Magnetization steps of spins 1/2 on a wheel of 10 with spokes to alternate sites

All 11 sites have spin s = 1/2. H = Σ J Sᵢ·Sⱼ over 15 bonds:
J = 1 on 1–2, 1–10, 1–11, 2–3, 3–4, 3–11, 4–5, 5–6, 5–11, 6–7, 7–8, 7–11, 8–9, 9–10, 9–11
Bound the lowest energy E(S) of each total spin. With M the total Sᶻ, which M are provably the ground state's in H − hM?

Bounds on E(S) are rounded outwards (lower ones down, upper ones up), and the largest ε is rounded up. Gaps, steps and percentages come from the printed numbers.

The polarized state has E(11/2) = 15×0.25 = 3.75. A magnon Σ uᵢS⁻ᵢ lowers this by ε if εuᵢ = Σⱼ J sⱼ(uᵢ − uⱼ). Here Σⱼ J sⱼ is 1.5 on {1,3,5,7,9}, 1 on {2,4,6,8,10} and 2.5 on {11}, which leads to ε(ε² − 5ε + 11/2)(ε⁴ − 5ε³ + (17/2)ε² − (45/8)ε + 19/16)² = 0. The largest ε is the top root of ε² − 5ε + 11/2, just under 3.3661. Magnons are bosons whose hard cores and SᶻSᶻ repulsion (J > 0) only raise the energy, so E(11/2 − k) ≥ 3.75 − 3.3661k, and ε is the saturation field.

For S = 5/2, split H − (15/8)M into solvable pieces, whose minima add up to a lower bound. S(A) sums the spins on the sites A, and a ⊗ b → c gives the sizes of two spins and of their sum. M′ is a piece's own M:
  (3/8) S₁·S₂ − (3/8)M′ is least at 1/2 ⊗ 1/2 → 0: (3/8)×(−3/4) − (3/8)×0 = −9/32; likewise S₁·S₁₀, S₂·S₃, S₃·S₄, S₄·S₅, S₅·S₆, S₆·S₇, S₇·S₈, S₈·S₉ and S₉·S₁₀
  (1/4) S₁·S(2,10) − (3/8)M′ is least at 1/2 ⊗ 1 → 1/2: (1/4)×(−1) − (3/8)×(1/2) = −7/16; likewise S₃·S(2,4), S₅·S(4,6), S₇·S(6,8) and S₉·S(8,10)
  (1/4) S₁₁·S(1,3,5,7,9) is least at 1/2 ⊗ 5/2 → 2: (1/4)×(−7/4) = −7/16
  (3/8) S(1,3)·S(2,11) − (3/8)M′ is least at 1 ⊗ 1 → 0: (3/8)×(−2) − (3/8)×0 = −3/4; likewise S(1,9)·S(10,11), S(3,5)·S(4,11), S(5,7)·S(6,11) and S(7,9)·S(8,11)
Bonds in several pieces get their full J: 2×3/8 + 1/4 = 1 on 1–2, 1–11 (and bonds equivalent by symmetry). The pieces' fields total 5×3/8 = 15/8 on every site. The sum is −10×9/32 − 5×7/16 − 7/16 − 5×3/4 = −147/16, so at M = S, E(S) ≥ −147/16 + (15/8)S.

A moment bound minimizes ⟨H⟩ requiring only ⟨O†O⟩ ≥ 0 for spin polynomials O of a given degree (at degree 3, scalars and vectors on connected sites), and that S² acts as S(S+1) in the moments used. From degree 2 it also uses two facts about a sector's lowest state: ⟨[H, Sᵢ·Sⱼ×Sₖ]⟩ = 0, and ⟨[O, [H, O]]⟩ ≥ 0 for O = Σ c Sᵢ·Sⱼ. At S = 5/2 the sizes are 9 (<0.1 s), 123 (<0.1 s) and 310 (0.1 s) moments. Certified bounds on E(S), with the pieces retuned for each S:
S | multiplets | magnons ≥ | pieces ≥ | degree 1 ≥ | degree 2 ≥ | degree 3 ≥ | trial ≤
9/2 | 10 | 0.383 | 0.340 | −5.797 | 0.383 | 0.383 | 0.384
7/2 | 44 | −2.983 | −2.481 | −7.858 | −1.814 | −1.763 | −1.756
5/2 | 110 | −6.349 | −4.500 | −9.447 | −3.689 | −3.623 | −3.592
3/2 | 165 | −9.715 | −6.250 | −10.575 | −5.091 | −5.027 | −5.003
1/2 | 132 | −13.081 | −6.250 | −11.251 | −5.869 | −5.845 | −5.840

Relative to the spectrum's width, about 3.75 + 5.84 = 9.59, the worst gaps to the trial energies are 76% for magnons (at S = 1/2), 13% for pieces (at S = 3/2), 64% for degree 1 (at S = 9/2), 1.0% for degree 2 (at S = 5/2) and 0.32% for degree 3 (at S = 5/2).

M = S is lowest wherever its trial energy − hS is below the lower bound − hS′ of every other spin S′. That proves these steps below saturation:
  M = 1/2 between h = 0 and −5.027 + 5.84 = 0.813
  M = 3/2 between h = −5.003 + 5.845 = 0.842 and −3.623 + 5.003 = 1.38
  M = 5/2 between h = −3.592 + 5.027 = 1.435 and −1.763 + 3.592 = 1.829
  M = 7/2 between h = −1.756 + 3.623 = 1.867 and 0.383 + 1.756 = 2.139
  M = 9/2 between h = 0.384 + 1.763 = 2.147 and 3.75 − 0.384 = 3.366
The widest of these, at 9/11 of the full M, spans 36% of the saturation field. The graph is bipartite, so Lieb–Mattis gives S = 1/2 at h = 0 without any numerics.